Order of two Bloch levels at M in a tetragonal lattice with space group P4cc

A particle in the infinite continuum has H = −∇² + V, with

V = 0.3 C₁ + 0.2 C₂ + 0.4 C₃
C₁ = cos x + cos y
C₂ = sin 2x sin y cos z − sin x sin 2y cos z
C₃ = cos x cos y sin 2z

The coordinates are the phases bᵢ·r of the cell's reciprocal basis, so ∇² = ∂x² + ∂y² + 1.5∂z², with energies in units of ħ²b₁²/2m. Reciprocal vectors G = (h, j, l) have integer entries, and |G|² = h² + j² + 1.5l².

At Bloch vector k = (1/2, 1/2, 0), sector A is even under (x, y, z) → (−x, y, z + π) and (−y, −x, z + π). Sector B is even under (−y, −x, z + π), and odd under (−x, y, z + π). Bound their lowest levels, E_A and E_B, and Δ = E_B − E_A.

Bounds are rounded outwards (lower ones down, upper ones up), and each term in a sum's upper bound is rounded up. Percentages and bounds on Δ come from the printed numbers.

Term by term V ≥ −(0.3×2 + 0.2×2 + 0.4×1) = −1.4, and subdividing the cell proves V ≥ v = −1.01.

Sector A has symmetrized waves of kinetic energy 0.5, 2.5, 4, …, of which eight are needed.

function | kinetic energy t | mean square
f₁ = cos(x/2) cos(y/2) | 0.5 | 1/4
f₂ = cos(3x/2) cos(y/2) + cos(x/2) cos(3y/2) | 2.5 | 1/2
f₃ = sin(3x/2) sin(y/2) cos z − sin(x/2) sin(3y/2) cos z | 4 | 1/4
f₄ = cos(x/2) cos(y/2) sin 2z | 6.5 | 1/8
f₅ = sin(5x/2) sin(y/2) cos z − sin(x/2) sin(5y/2) cos z | 8 | 1/4
f₆ = cos(3x/2) cos(y/2) sin 2z + cos(x/2) cos(3y/2) sin 2z | 8.5 | 1/4
f₇ = sin(5x/2) sin(3y/2) cos z − sin(3x/2) sin(5y/2) cos z | 10 | 1/4
f₈ = cos(3x/2) cos(3y/2) sin 2z | 10.5 | 1/8

C₁f₁ = f₁ + (1/2) f₂
C₂f₁ = (1/4) f₃ + (1/4) f₅ + (1/4) f₇
C₃f₁ = (1/4) f₄ + (1/4) f₆ + (1/4) f₈
Vf₁ = 0.3 f₁ + 0.15 f₂ + 0.05 f₃ + 0.1 f₄ + 0.05 f₅ + 0.1 f₆ + 0.05 f₇ + 0.1 f₈

So f₁ has energy θ = 0.5 + 0.3 = 0.8, and squared couplings (after normalization) w₂ = 0.15²×2 = 0.045, w₃ = 0.05² = 0.0025, w₄ = 0.1²/2 = 0.005, w₅ = 0.05² = 0.0025, w₆ = 0.1² = 0.01, w₇ = 0.05² = 0.0025 and w₈ = 0.1²/2 = 0.005. Orthogonal to f₁, H ≥ t + v ≥ 2.5 − 1.01 = 1.49. By the Schur complement, any E below 1.49 with Σ w/(t + v − E) ≤ θ − E is a lower bound. At E = 0.735 the sum is 0.045/0.755 + 0.0025/2.255 + 0.005/4.755 + 0.0025/6.255 + 0.01/6.755 + 0.0025/8.255 + 0.005/8.755 ≤ 0.0597 + 0.0012 + 0.0011 + 0.0004 + 0.0015 + 0.0004 + 0.0006 = 0.0649, and θ − E = 0.065, so E_A ≥ 0.735. Temple's inequality, with variance Σw = 0.0725 and the second level at least 1.49, gives 0.8 − 0.0725/0.69 ≥ 0.694. V averages 0.15 in f₂, so f₁ + u f₂ has energy (0.8 + 0.6 u + 5.3 u²)/(1 + 2 u²), and u = −0.08 gives E_A ≤ 0.776.

Sector B starts at t = 0.5, 2.5, 4, …, of which eight are needed.

function | t | mean square
g₁ = sin(x/2) sin(y/2) | 0.5 | 1/4
g₂ = sin(3x/2) sin(y/2) + sin(x/2) sin(3y/2) | 2.5 | 1/2
g₃ = cos(3x/2) cos(y/2) cos z − cos(x/2) cos(3y/2) cos z | 4 | 1/4
g₄ = sin(x/2) sin(y/2) sin 2z | 6.5 | 1/8
g₅ = cos(5x/2) cos(y/2) cos z − cos(x/2) cos(5y/2) cos z | 8 | 1/4
g₆ = sin(3x/2) sin(y/2) sin 2z + sin(x/2) sin(3y/2) sin 2z | 8.5 | 1/4
g₇ = cos(5x/2) cos(3y/2) cos z − cos(3x/2) cos(5y/2) cos z | 10 | 1/4
g₈ = sin(3x/2) sin(3y/2) sin 2z | 10.5 | 1/8

C₁g₁ = −g₁ + (1/2) g₂
C₂g₁ = (1/4) g₃ − (1/4) g₅ + (1/4) g₇
C₃g₁ = (1/4) g₄ − (1/4) g₆ + (1/4) g₈
Vg₁ = −0.3 g₁ + 0.15 g₂ + 0.05 g₃ + 0.1 g₄ − 0.05 g₅ − 0.1 g₆ + 0.05 g₇ + 0.1 g₈

Here θ = 0.5 − 0.3 = 0.2, and w₂ = 0.15²×2 = 0.045, w₃ = 0.05² = 0.0025, w₄ = 0.1²/2 = 0.005, w₅ = 0.05² = 0.0025, w₆ = 0.1² = 0.01, w₇ = 0.05² = 0.0025 and w₈ = 0.1²/2 = 0.005. E must stay below 2.5 − 1.01 = 1.49. At E = 0.161 the sum is 0.045/1.329 + 0.0025/2.829 + 0.005/5.329 + 0.0025/6.829 + 0.01/7.329 + 0.0025/8.829 + 0.005/9.329 ≤ 0.0339 + 0.0009 + 0.0010 + 0.0004 + 0.0014 + 0.0003 + 0.0006 = 0.0385, and θ − E = 0.039, so E_B ≥ 0.161. Temple's inequality, with variance Σw = 0.0725, gives 0.2 − 0.0725/1.29 ≥ 0.143. V averages −0.15 in g₂, so g₁ + u g₂ has energy (0.2 + 0.6 u + 4.7 u²)/(1 + 2 u²), and u = −0.069 gives E_B ≤ 0.180.

So far −0.615 ≤ Δ ≤ −0.555, which already puts B lower. Now let P project on a sector's n functions of least kinetic energy, listed above or not. Ritz's upper bound ignores the rest. Schur's lower bound keeps the couplings to them, but lowers V to −1.01 among them. Aronszajn's lowers W = V + 1.01 ≥ 0 to WP(PWP)⁻¹PW, and also bounds the second level, which Temple's inequality needs.

sector | n | Ritz (upper) | Schur | Aronszajn | Temple | (upper − best lower)/splitting | time
A | 1 | 0.800 | 0.735 | 0.738 | 0.707 | 10% | 4 ms
A | 4 | 0.7750 | 0.7713 | 0.7713 | 0.7622 | 0.62% | 4 ms
A | 10 | 0.7738 | 0.7716 | 0.7716 | 0.7652 | 0.37% | 5 ms
A | 23 | 0.7719491 | 0.7719396 | 0.7719397 | 0.7718810 | 0.0016% | 7 ms
B | 1 | 0.200 | 0.161 | 0.163 | 0.147 | 6.2% | 4 ms
B | 4 | 0.1789 | 0.1747 | 0.1748 | 0.1657 | 0.69% | 4 ms
B | 10 | 0.1774 | 0.1748 | 0.1749 | 0.1683 | 0.42% | 5 ms
B | 23 | 0.1750852 | 0.1750777 | 0.1750778 | 0.1750364 | 0.0012% | 7 ms

Hence −0.5968713 ≤ Δ ≤ −0.5968545, and B is lower. Among all the levels at this k (uncertified), E_A is band 4 and E_B is band 1.

First-order perturbation theory gives Δ = −0.6. Second order gives 0.8 − 0.045/2 − 0.0025/3.5 − 0.005/6 − 0.0025/7.5 − 0.01/8 − 0.0025/9.5 − 0.005/10 ≈ 0.7736 for A, which is provably too high, by about 0.28% of |Δ|. For B it gives 0.2 − 0.045/2 − 0.0025/3.5 − 0.005/6 − 0.0025/7.5 − 0.01/8 − 0.0025/9.5 − 0.005/10 ≈ 0.1736, which is provably too low, by about 0.25% of |Δ|.

Against E_B ≈ 0.175078 (from a more precise calculation), at n = 10 the Ritz value, 0.177311, is 0.002233 too high and the Schur bound, 0.174872, is 0.000206 too low. The omitted part of the state has mean kinetic energy 9.0 and mean potential −0.3 (uncertified), where the bound assumes −1.01. Giving every omitted function the least of their kinetic energies, 8.5, makes the Schur bound 0.174666, which multiplies its error by 2.0. Using the floor −1.4 instead makes the Schur bound 0.174744, which multiplies its error by 1.6.